The magnetization curve of a spin-½ Heisenberg strip with five sites, one square and one pendant spin per cell

Each cell n ∈ ℤ has spins aₙ, bₙ, cₙ, dₙ and fₙ of length ½ (ħ = 1), and

H = H₀ − h Sᶻ_total, with H₀ = Σₙ [aₙ·bₙ + aₙ·cₙ + bₙ·dₙ + bₙ·fₙ + dₙ·bₙ₊₁ + fₙ·bₙ₊₁].

Bound M, the ground state's Sᶻ per cell, for h ≥ 0.

Bounds on energies, M and h are rounded outwards (lower ones down, upper ones up). Widths come from the printed bounds.

Let e(h) be the ground-state energy per cell. At h = 2.4, the translates of

K = 0.5 a₁·b₁ + 0.5 a₂·b₂ + a₁·c₁ + b₁·d₁ + b₁·f₁ + d₁·b₂ + f₁·b₂ − 1.5 aᶻ₁ − 0.9 aᶻ₂ − 1.25 bᶻ₁ − 1.15 bᶻ₂ − 2.4 cᶻ₁ − 2.4 dᶻ₁ − 2.4 fᶻ₁

add up to H. The lowest sectors of K begin at −4.134 for total Sᶻ = ½ (35 states), −5.131 for 3/2 (21), −5.104 for 5/2 (7) and −4.5 for 7/2 (1). So e(2.4) ≥ −5.131.

Below, L ≤ e comes in the same way from clusters of up to ten spins, with the best added operator that cancels between translates. These are separate certificates, which are not printed, and L(2.4) = −5.118 improves on the bound from K. A matrix-product state with ⟨H₀⟩ ≤ ε and magnetization m (both rounded safely) gives e ≤ U = ε − hm, rounded up. Reversing all spins shows that M ≥ 0 for h > 0. A ground state at h is a trial state at h′, so (h′ − h)M ≤ U(h) − L(h′), and the best h′ on each side gives the last column. A cluster certificate proves M = 2.5 for h > 3.430.

h | ε | m | U | L | proved M
0 | −2.2958 | 0.5 | −2.2958 | −2.34 | within ±0.58
0.3 | −2.2958 | 0.5 | −2.4458 | −2.49 | 0.35 to 0.65
0.6 | −2.2958 | 0.5 | −2.5958 | −2.64 | 0.42 to 0.91
0.9 | −1.4946 | 1.5 | −2.8446 | −2.868 | 0.68 to 1.52
1.2 | −1.4946 | 1.5 | −3.2946 | −3.318 | 1.422 to 1.520
1.5 | −1.4946 | 1.5 | −3.7446 | −3.768 | 1.461 to 1.526
1.8 | −1.4946 | 1.5 | −4.1946 | −4.218 | 1.474 to 1.539
2.1 | −1.4946 | 1.5 | −4.6446 | −4.668 | 1.480 to 1.578
2.4 | −1.4946 | 1.5 | −5.0946 | −5.118 | 1.48 to 1.77
2.7 | −0.7709 | 1.7825 | −5.5836 | −5.625 | 1.55 to 2.06
3 | −0.211 | 1.9791 | −6.1483 | −6.215 | 1.74 to 2.23
3.3 | 0.534 | 2.2147 | −6.7745 | −6.815 | 1.91 to 2.42
3.6 | 1.5 | 2.5 | −7.5 | −7.5 | 2.5

The trial states stay at m ≈ 1/2 (1/5 of saturation) from h = 0 to 0.6, but with U − L up to 0.0442 there, M is held only loosely. The trial state at h = 0 has, averaged over n, ⟨aᶻₙ⟩ = 0.145, ⟨bᶻₙ⟩ = −0.289, ⟨cᶻₙ⟩ = −0.147, ⟨dᶻₙ⟩ = 0.396, ⟨fᶻₙ⟩ = 0.396, ⟨aₙ·bₙ⟩ = −0.193, ⟨aₙ·cₙ⟩ = −0.696, ⟨bₙ·dₙ⟩ = −0.352, ⟨bₙ·fₙ⟩ = −0.352, ⟨dₙ·bₙ₊₁⟩ = −0.352 and ⟨fₙ·bₙ₊₁⟩ = −0.352.

The trial energy −1.4946 − 1.5h exceeds L(0.9) by at most 0.0234 and L(2.4) by at most 0.0234, so 1.5 − 0.0234/(h − 0.9) ≤ M ≤ 1.5 + 0.0234/(2.4 − h) in between. For 1.275 ≤ h ≤ 2.025, this keeps M within 1.43 to 1.57, where 3/2 is 3/5 of saturation. The trial state at h = 0.9 has, averaged over n, ⟨aᶻₙ⟩ = 0.434, ⟨bᶻₙ⟩ = −0.311, ⟨cᶻₙ⟩ = 0.497, ⟨dᶻₙ⟩ = 0.441, ⟨fᶻₙ⟩ = 0.441, ⟨aₙ·bₙ⟩ = −0.418, ⟨aₙ·cₙ⟩ = 0.201, ⟨bₙ·dₙ⟩ = −0.319, ⟨bₙ·fₙ⟩ = −0.319, ⟨dₙ·bₙ₊₁⟩ = −0.319 and ⟨fₙ·bₙ₊₁⟩ = −0.319.

At h = 1.8, the rows 0.9 and 2.4 give (−2.868 + 4.1946)/0.9 ≤ M ≤ (−4.1946 + 5.118)/0.6. That interval depends on the cluster (a run of sites in the order a₁, b₁, c₁, d₁, f₁, a₂, …) as follows.

best of up to three clusters of each length, by the sum of both L | L(0.9) | L(2.4) | M(1.8) | width, as a part of saturation | time
a₁…b₂ | −3.047 | −5.131 | 1.27 to 1.57 | 12% | 0.2 s
b₁…d₂ | −3.027 | −5.132 | 1.29 to 1.57 | 11% | 0.5 s
b₁…f₂ | −2.875 | −5.124 | 1.466 to 1.549 | 3.3% | 2 s
first table (up to 10 spins) | −2.868 | −5.118 | 1.474 to 1.539 | 2.6% | 7 s

The rounded table can't prove an exactly flat plateau, but it limits how wide one can be. A state of magnetization M has ⟨H₀⟩ ≥ L + hM for every row of the first table. To be a ground state it must lie at or below every trial energy, which is possible only between the fields listed here for chosen values of M.

M | ⟨H₀⟩ ≥ | lowest h | highest h
1/2 | −2.34 | 0 | (−1.4946 + 2.34)/(1.5 − 0.5) ≤ 0.85
3/2 | −1.518 | (−1.518 + 2.2958)/(1.5 − 0.5) ≥ 0.77 | (−0.7709 + 1.518)/(1.7825 − 1.5) ≤ 2.65